Ground-state bootstrap of a triangle of quartic oscillators

On the whole of ℝ³, with ħ = 1, H = ½(p_x² + p_y² + p_z²) + V and
  V = (x² + y² + z²) + (x⁴ + y⁴ + z⁴) + 0.1[(x − y)⁴ + (x − z)⁴ + (y − z)⁴].
Bound the ground energy E₀ on both sides.

Bounds, including derived ones, are rounded outwards (lower ones down, upper ones up). Widths, growth factors and percentages come from the printed numbers, and keep two significant digits.

Expanded, V = 1.2x⁴ − 0.4x³y − 0.4x³z + 0.6x²y² + 0.6x²z² − 0.4xy³ − 0.4xz³ + 1.2y⁴ − 0.4y³z + 0.6y²z² − 0.4yz³ + 1.2z⁴ + x² + y² + z². The ground state is invariant under (x, y, z) → (−x, −y, −z), (y, z) → (z, y) and (x, y) → (y, x). The partial derivatives of V are
  V_x = 4.8x³ − 1.2x²y − 1.2x²z + 1.2xy² + 1.2xz² − 0.4y³ − 0.4z³ + 2x
  V_y = −0.4x³ + 1.2x²y − 1.2xy² + 4.8y³ − 1.2y²z + 1.2yz² − 0.4z³ + 2y
  V_z = −0.4x³ + 1.2x²z − 1.2xz² − 0.4y³ + 1.2y²z − 1.2yz² + 4.8z³ + 2z
Stationarity, ⟨[H, O]⟩ = 0, gives
  O = xp_x: ⟨p_x²⟩ = 4.8⟨x⁴⟩ − 1.2⟨x³y⟩ − 1.2⟨x³z⟩ + 1.2⟨x²y²⟩ + 1.2⟨x²z²⟩ − 0.4⟨xy³⟩ − 0.4⟨xz³⟩ + 2⟨x²⟩
So E₀ = ⟨ε⟩, with ε = 3.6x⁴ − 1.2x³y − 1.2x³z + 1.8x²y² + 1.8x²z² − 1.2xy³ − 1.2xz³ + 3.6y⁴ − 1.2y³z + 1.8y²z² − 1.2yz³ + 3.6z⁴ + 2x² + 2y² + 2z².

Every state has ⟨O†O⟩ ≥ 0, and the ground state also has ⟨O†[H, O]⟩ ≥ 0, as O cannot lower its energy. For O = ∂_x + W, with a polynomial W, these are ⟨P⟩ ≥ 0 and ⟨N⟩ ≥ 0, where
  P = xV_x + W² − W_x, N = ½V_xx − 2WV_x + 0.5|∇W|², and likewise in the other variables.

From below:
  O = ∂_x + 1.9x − 0.1y − 0.1z: P₁ = 4.8x⁴ − 1.2x³y − 1.2x³z + 1.2x²y² + 1.2x²z² − 0.4xy³ − 0.4xz³ + 5.61x² − 0.38xy − 0.38xz + 0.01y² + 0.02yz + 0.01z² − 1.9
  O = ∂_y − 0.1x + 1.9y − 0.1z: P₂ = −0.4x³y + 1.2x²y² − 1.2xy³ + 4.8y⁴ − 1.2y³z + 1.2y²z² − 0.4yz³ + 0.01x² − 0.38xy + 0.02xz + 5.61y² − 0.38yz + 0.01z² − 1.9
  O = ∂_z − 0.1x − 0.1y + 1.9z: P₃ = −0.4x³z + 1.2x²z² − 1.2xz³ − 0.4y³z + 1.2y²z² − 1.2yz³ + 4.8z⁴ + 0.01x² + 0.02xy − 0.38xz + 0.01y² − 0.38yz + 5.61z² − 1.9
  ε − 0.5P₁ − 0.5P₂ − 0.5P₃ = 1.2x⁴ − 0.4x³y − 0.4x³z + 0.6x²y² + 0.6x²z² − 0.4xy³ − 0.4xz³ + 1.2y⁴ − 0.4y³z + 0.6y²z² − 0.4yz³ + 1.2z⁴ − 0.815x² + 0.37xy + 0.37xz − 0.815y² + 0.37yz − 0.815z² + 2.85
This equals 2.52 + vᵀGv, where the positive pivots of G's Gaussian elimination show that it is a sum of squares:
  v = (z², yz, y², xz, xy, x², 1), G = [1.2, −0.2, 0.19, −0.2, −0.2, 0.19, −0.4075; −0.2, 0.22, −0.2, 0.2, 0.2, −0.2, 0.185; 0.19, −0.2, 1.2, −0.2, −0.2, 0.19, −0.4075; −0.2, 0.2, −0.2, 0.22, 0.2, −0.2, 0.185; −0.2, 0.2, −0.2, 0.2, 0.22, −0.2, 0.185; 0.19, −0.2, 0.19, −0.2, −0.2, 1.2, −0.4075; −0.4075, 0.185, −0.4075, 0.185, 0.185, −0.4075, 0.33], pivots ≈ 1.2, 0.19, 1.0, 0.038, 0.029, 1.0, 0.0077
Hence E₀ ≥ 2.52.

From above:
  O = ∂_x + 2.7x: N₄ = −25.92x⁴ + 6.48x³y + 6.48x³z − 6.48x²y² − 6.48x²z² + 2.16xy³ + 2.16xz³ − 3.6x² − 1.2xy − 1.2xz + 0.6y² + 0.6z² + 4.645
  O = ∂_y + 2.7y: N₅ = 2.16x³y − 6.48x²y² + 6.48xy³ − 25.92y⁴ + 6.48y³z − 6.48y²z² + 2.16yz³ + 0.6x² − 1.2xy − 3.6y² − 1.2yz + 0.6z² + 4.645
  O = ∂_z + 2.7z: N₆ = 2.16x³z − 6.48x²z² + 6.48xz³ + 2.16y³z − 6.48y²z² + 6.48yz³ − 25.92z⁴ + 0.6x² − 1.2xz + 0.6y² − 1.2yz − 3.6z² + 4.645
  −ε − 0.2N₄ − 0.2N₅ − 0.2N₆ = 1.584x⁴ − 0.528x³y − 0.528x³z + 0.792x²y² + 0.792x²z² − 0.528xy³ − 0.528xz³ + 1.584y⁴ − 0.528y³z + 0.792y²z² − 0.528yz³ + 1.584z⁴ − 1.52x² + 0.48xy + 0.48xz − 1.52y² + 0.48yz − 1.52z² − 2.787
This equals −3.6 + vᵀGv:
  v = (z², yz, y², xz, xy, x², 1), G = [1.584, −0.264, 0.32, −0.264, −0.12, 0.32, −0.76; −0.264, 0.152, −0.264, 0.12, 0.12, −0.12, 0.24; 0.32, −0.264, 1.584, −0.12, −0.264, 0.32, −0.76; −0.264, 0.12, −0.12, 0.152, 0.12, −0.264, 0.24; −0.12, 0.12, −0.264, 0.12, 0.152, −0.264, 0.24; 0.32, −0.12, 0.32, −0.264, −0.264, 1.584, −0.76; −0.76, 0.24, −0.76, 0.24, 0.24, −0.76, 0.813], pivots ≈ 1.6, 0.11, 1.1, 0.049, 0.026, 0.73, 0.029
Hence E₀ ≤ 3.6.

Give weight 1 to x, y and z and weight 2 to each momentum. Both conditions, for all O up to a total weight, and stationarity, for products of two such O, form a semidefinite program in the moments. Its least and greatest ⟨H⟩ bound E₀, and its duals are checked exactly. The width between the bounds is relative to the zero-point energy, E₀ − min V ≈ 2.95.

constraints | free moments | lower | upper | width | seconds
⟨V⟩ with position moments only | 6 | 0 | none | — | 0.03
weight 2, without ⟨O†[H, O]⟩ ≥ 0 | 6 | 2.57 | none | — | 0.03
weight 2 (13 operators) | 6 | 2.57 | 3.53 | 0.33 | 0.06
weight 3 (32 operators) | 15 | 2.9434 | 2.974 | 0.010 | 0.1
weight 4 (71 operators) | 29 | 2.9453884 | 2.94567 | 9.5×10⁻⁵ | 0.5
weight 5 (140 operators) | 54 | 2.94539535 | 2.94539552 | 5.8×10⁻⁸ | 3

Trial states give E₀ ≤ 2.9538 (Hartree product) and E₀ ≤ 2.94539537 (24 oscillator states a variable). The bootstrap's upper bound passes the first at weight 4.

With constraints left out at weight 4, each bound's distance from the opposite end of the best interval, [2.94539535, 2.94539537], grows by the factor in brackets:

restriction | lower | upper
no product of two momenta | 2.945337 (×8.4) | 2.94567 (×1.0)
no O above weight 2 mixes three variables | 2.9453882 (×1.0) | 2.94567 (×1.0)
⟨O†O⟩ only without momenta | 2.63 (×45000) | 2.999 (×200)
⟨O†[H, O]⟩ ≥ 0 only to weight 3, stationarity kept | 2.9434 (×290) | 2.974 (×100)
⟨O†O⟩ only to weight 3 | 2.9435 (×270) | 2.9513 (×21)

The same constraints bound other means. The further columns are uncertified.

mean of | certified at weight 4 | a loose optimum at weight 2, without ⟨O†[H, O]⟩ ≥ 0 | Hartree product state
x² | [0.21736, 0.21750] | 0.26 | 0.22
xy | [0.009969, 0.010025] | 0.0077 | 0 within 10⁻⁴
x⁴ | [0.13292, 0.13305] | 0.069 | 0.13
p_x² | [1.16406, 1.16427] | 0.97 | 1.17

The variance of x is at least 0.217, so the dipole sum rule makes its polarizability at least 4 × 0.217² ≥ 0.188. A Gaussian with variances 0.21, 0.21 and 0.21 gives E₀ ≤ 2.9714, above the best upper bound by 0.88% of the zero-point energy. The harmonic approximation min V + ½Σω, with min V ≈ 0 and ω ≈ 1.41, 1.41, 1.41, gives 2.115, which is provably too low.